The order of the levels of a Klapisch-type model potential

In the continuum in three dimensions, H = −½∇² + V(r) in atomic units, with V(r) = −(1 + 18e^(−4r) + 10r e^(−2r))/r. A level's label starts with its number of radial nodes plus ℓ + 1. In what order do the lowest levels come, and how short a proof does each step have?

Bounds are rounded outwards (lower ones down, upper ones up), and each staircase's heights away from the curve that it bounds, sometimes with an extra margin. Gaps between levels come from the printed numbers.

At a fixed energy ε, w = √r times the radial function obeys w″ = Qw in the variable ln r, with Q = (ℓ + ½)² + 2r²(V − ε). By Sturm's theorem its zeros count the sector's levels below ε, and raising Q can only remove zeros. So a staircase above Q can prove that one level is below ε, and a staircase below Q that the next is above. The table lists consecutive levels from a validated integration, with the running number of states, not counting spin. It then gives the gap to the next level, between the middles of their intervals and relative to the lower one's binding energy, a separating ε, and the fewest steps found for the two staircases, with at most 60 each and round radii.

level | E between | states | gap | ε | steps
1s | −127.2 and −127.1 | 1 | 92% | −45 | 5 + 4
2s | −10.08 and −10.07 | 2 | 26% | −8.2 | 40 + 37
2p | −7.431 and −7.430 | 5 | 91% | −3 | 7 + 7
3s | −0.6685 and −0.6684 | 6 | 61% | −0.38 | 20 + 20
3p | −0.2632 and −0.2631 | 9 | 53% | −0.17 | 15 + 15
4s | −0.1230 and −0.1229 | 10 | 36% | −0.1 | 22 + 8
4p | −0.07817 and −0.07816 | 13 | 28% | −0.063 | 13 + 5
3d | −0.05656 and −0.05655 | 18 | 3.8% | – | none found
5s | −0.05443 and −0.05442 | 19 | – | – | –

Two of these pairs of staircases are written out below. On a step of height ±k², let a be k times its length in ln r. Then y = w′/w becomes k(y + k tanh a)/(k + y tanh a) for +k², and k(y − k tan a)/(k + y tan a) for −k². A finite first step starts w at y = k, and the last step adds a zero if it's entered with y < −k. A wall is an infinitely high step, which starts w at zero or ends the count. Each row gives the radius where a step ends, its height (proved in interval arithmetic), a, the new y and the zeros so far. The proof itself uses unrounded a and y.

For 3p < −0.17, Q = 2.25 − 2r + 0.34r² − 20r²e^(−2r) − 36r e^(−4r), and a staircase above Q must give at least two zeros:
r | height | a | y | zeros
0.044 | 2.26 | – | 1.503 | 0
0.077 | 0.8 | 0.5005 | 1.079 | 0
0.105 | −0.04 | 0.06203 | 0.7986 | 0
0.135 | −0.61 | 0.1963 | 0.5346 | 0
0.17 | −1.12 | 0.2440 | 0.2409 | 0
0.215 | −1.59 | 0.2961 | −0.1359 | 0
0.28 | −2.04 | 0.3773 | −0.7294 | 0
1.4 | −2.45 | 2.519 | 0.2951 | 1
1.9 | −1.97 | 0.4286 | −0.3159 | 1
2.5 | −1.47 | 0.3327 | −0.8076 | 1
3.3 | −0.94 | 0.2692 | −1.396 | 1
4.4 | −0.02 | 0.04068 | −2.343 | 1
6.1 | 2.7 | 0.5368 | −5.113 | 1
10.5 | 18.74 | 2.351 | 5.391 | 2
∞ | wall | – | – | 2

For 4s > −0.17, Q = 0.25 − 2r + 0.34r² − 20r²e^(−2r) − 36r e^(−4r), and a staircase below Q must give at most three zeros:
r | height | a | y | zeros
0.0029 | 0.14 | – | 0.3742 | 0
0.0081 | −0.05 | 0.2297 | 0.2314 | 0
0.014 | −0.26 | 0.2790 | 0.07548 | 0
0.0205 | −0.48 | 0.2642 | −0.1088 | 0
0.03 | −0.79 | 0.3384 | −0.4406 | 0
0.043 | −1.18 | 0.3911 | −1.067 | 0
0.065 | −1.76 | 0.5482 | −3.687 | 0
0.175 | −3.65 | 1.892 | 0.3018 | 1
0.25 | −4.3 | 0.7396 | −1.404 | 1
2.3 | −4.96 | 4.942 | 2.196 | 3
3.4 | −3.63 | 0.7447 | 0.2133 | 3
4.7 | −2.88 | 0.5495 | −0.7669 | 3
6.2 | −1.68 | 0.3590 | −1.611 | 3
8.3 | 0.91 | 0.2783 | −2.496 | 3
∞ | 7.07 | – | k ≈ 2.659 | 3

For 4s < −0.1, Q = 0.25 − 2r + 0.2r² − 20r²e^(−2r) − 36r e^(−4r), and a staircase above Q must give at least four zeros:
r | height | a | y | zeros
0.0043 | 0.26 | – | 0.5099 | 0
0.0087 | 0.09 | 0.2114 | 0.4227 | 0
0.0135 | −0.07 | 0.1162 | 0.3302 | 0
0.0185 | −0.24 | 0.1544 | 0.2299 | 0
0.024 | −0.41 | 0.1667 | 0.1152 | 0
0.031 | −0.59 | 0.1966 | −0.03667 | 0
0.04 | −0.81 | 0.2294 | −0.2492 | 0
0.051 | −1.08 | 0.2525 | −0.5514 | 0
0.068 | −1.39 | 0.3392 | −1.159 | 0
0.16 | −1.83 | 1.158 | 4.453 | 1
0.21 | −3.47 | 0.5066 | 1.470 | 1
0.27 | −4 | 0.5026 | 0.2638 | 1
0.34 | −4.42 | 0.4846 | −0.7909 | 1
1.45 | −4.7 | 3.144 | −0.7976 | 2
6.4 | −4.34 | 3.093 | −0.6838 | 3
7.4 | −3.59 | 0.2751 | −1.357 | 3
8.3 | −2.57 | 0.1840 | −1.965 | 3
9.5 | −0.69 | 0.1122 | −2.806 | 3
11 | 2.46 | 0.2299 | −4.114 | 3
13 | 8.06 | 0.4743 | −7.945 | 3
19.5 | 37.31 | 2.477 | 6.806 | 4
∞ | wall | – | – | 4

For 4p > −0.1, Q = 2.25 − 2r + 0.2r² − 20r²e^(−2r) − 36r e^(−4r), and a staircase below Q must give at most two zeros:
r | height | a | y | zeros
0.062 | 0.31 | – | 0.5568 | 0
0.096 | −0.45 | 0.2933 | 0.2832 | 0
0.135 | −1.13 | 0.3624 | −0.1089 | 0
0.205 | −1.96 | 0.5848 | −1.092 | 0
1.35 | −3.01 | 3.270 | −1.433 | 1
8.5 | −2.78 | 3.068 | −1.231 | 2
11.5 | −0.31 | 0.1683 | −2.124 | 2
∞ | 5.69 | – | k ≈ 2.385 | 2